Lower bounds from spin-reflection positivity for a 10-site piece of the square lattice in the Hubbard model

The sites, with one orbital each, lie on a square grid:

 1   2   3
     4   5   6   7
     8   9  10

The 12 nearest-neighbour bonds are 1–2–3, 4–5–6–7, 8–9–10, 2–4, 3–5, 4–8, 5–9 and 6–10. The Hamiltonian is H = −t Σ hᵢⱼ + U Σ nᵢ↑nᵢ↓, where hᵢⱼ = Σσ (c†ᵢσ cⱼσ + h.c.) hops along a bond. Here t = 1 and U = 2, so energies are in units of t.

E(M) is the lowest energy of this finite lattice model with 10 electrons and Sᶻ = M, that is, with total spin at least M. We certify these energies and the spin gap.

Bounds are rounded outwards (lower ones down, upper ones up), unless marked ≈. Differences and percentages come from the printed numbers, and errors marked < are rounded up.

Sites 1, 3, 4, 6 and 9 form one sublattice, against five in the other, and we start from half the difference, M = 0. Exchange particles and holes for the down spins, with a sign on one sublattice. A state becomes a 252×252 matrix W, indexed by the occupations a of five up electrons and b of five down holes. H acts as L(W) = TW + WT + D∘W, where T is the spinless hopping, ∘ multiplies entries, and D(a, b) = 10 − 2a·b. The cross term is minus a Gram matrix.

Replacing a Hermitian W by |W| can't raise that term and changes no other, so some lowest state has W₀ ⪰ 0 (Lieb). If W ≻ 0 and L(W) ⪰ eW, then E(0) tr(W₀W) = tr(W₀L(W)) ≥ e tr(W₀W). This matrix form of Barta's bound needs only 252×252 factorizations for 63,504 amplitudes. The one-electron levels are ±2.739, ±1.684, ±1.124, ±0.501 and ±0.385. W = 1 has L(W) = 2T, so the lowest five give e ≈ 2×(−6.433) = −12.866. The best determinant found gives −8.01517 and a converged Lanczos vector −8.71175. Errors below are measured from the latter, as shares of the correlation energy between the two, 0.69658.

The matrix exp(−βT) is a projected spin-density-wave state, and multiplying its entries by exp(−gD), a Gutzwiller factor, keeps it positive. With tr W² = 1 and δ = 10⁻⁷ added to the diagonal, the largest e and the Rayleigh quotient bracket E(0) (a dash is below −100):

β | g = 0 | g = 0.05 | g = 0.1 | g = 0.2 | g = 0.3
0.3 | [−10.4, −5.8] | [−10.6, −5.4] | [−10.7, −5.1] | [−11.0, −4.4] | [−11.3, −3.8]
0.5 | [−9.63, −7.3] | [−9.8, −7.1] | [−9.9, −6.8] | [−10.3, −6.2] | [−10.6, −5.4]
0.7 | [−30, −7.91] | [−10.3, −7.85] | [−9.41, −7.71] | [−9.8, −7.2] | [−10.1, −6.5]
1.5 | [–, −8.19] | [−38, −8.40] | [−15.5, −8.51] | [−9.39, −8.47] | [−9.40, −8.10]
3 | [–, −7.99] | [−55, −8.28] | [−26, −8.48] | [−18.6, −8.616] | [−15.6, −8.40]
10 | [–, −7.86] | [–, −8.17] | [–, −8.39] | [−98, −8.55] | [−75, −8.37]

The best lower bound here, at β = 1.5 and g = 0.2, errs by 97%, and the best upper bound, at β = 3 and g = 0.2, by 14%. The latter state's own lower bound is worse than that of W = 1. Lanczos vectors grown from W = 1 needn't be positive, so δ is tuned for their lower bounds.

steps | least eigenvalue of W | δ | E(0) ≥ | error | E(0) ≤ | error
4 | −0.04 | 0.1 | −10.31 | 229% | −7.334 | 198%
8 | −0.009 | 0.1 | −9.39 | 97% | −8.537 | 25%
12 | −0.002 | 0.1 | −9.92 | 173% | −8.7036 | 1.2%
16 | −2×10⁻⁴ | 0.003 | −8.94 | 33% | −8.71150 | 0.036%
24 | 2×10⁻⁵ | 10⁻⁴ | −8.731 | 2.8% | −8.71175 | <0.002%

After 72 Lanczos steps, W's eigenvalues begin 0.881, 0.286, 0.202, 0.169 and 0.155. With δ = 10⁻⁷ it proves −8.71176 ≤ E(0) ≤ −8.71175, in 0.3 s. Other sectors go the same way.

M | size of W | free electrons | E(M) ≥ | E(M) ≤ | E(M) − E(M − 1)
0 | 252 | −12.866 | −8.7118 | −8.7117 | –
1 | 210 | −12.096 | −8.2350 | −8.2349 | [0.4767, 0.4769]
2 | 120 | −11.094 | −7.6230 | −7.6229 | [0.6119, 0.6121]
3 | 45 | −8.846 | −6.1492 | −6.1491 | [1.4737, 1.4739]
4 | 10 | −5.478 | −3.9004 | −3.9003 | [2.2487, 2.2489]
5 | 1 | 0.000 | 0.0000 | 0.0000 | [3.9003, 3.9004]

So the ground state is a singlet, and the lowest state of higher spin is 0.4767 to 0.4769 above it, against 0.770 for free electrons.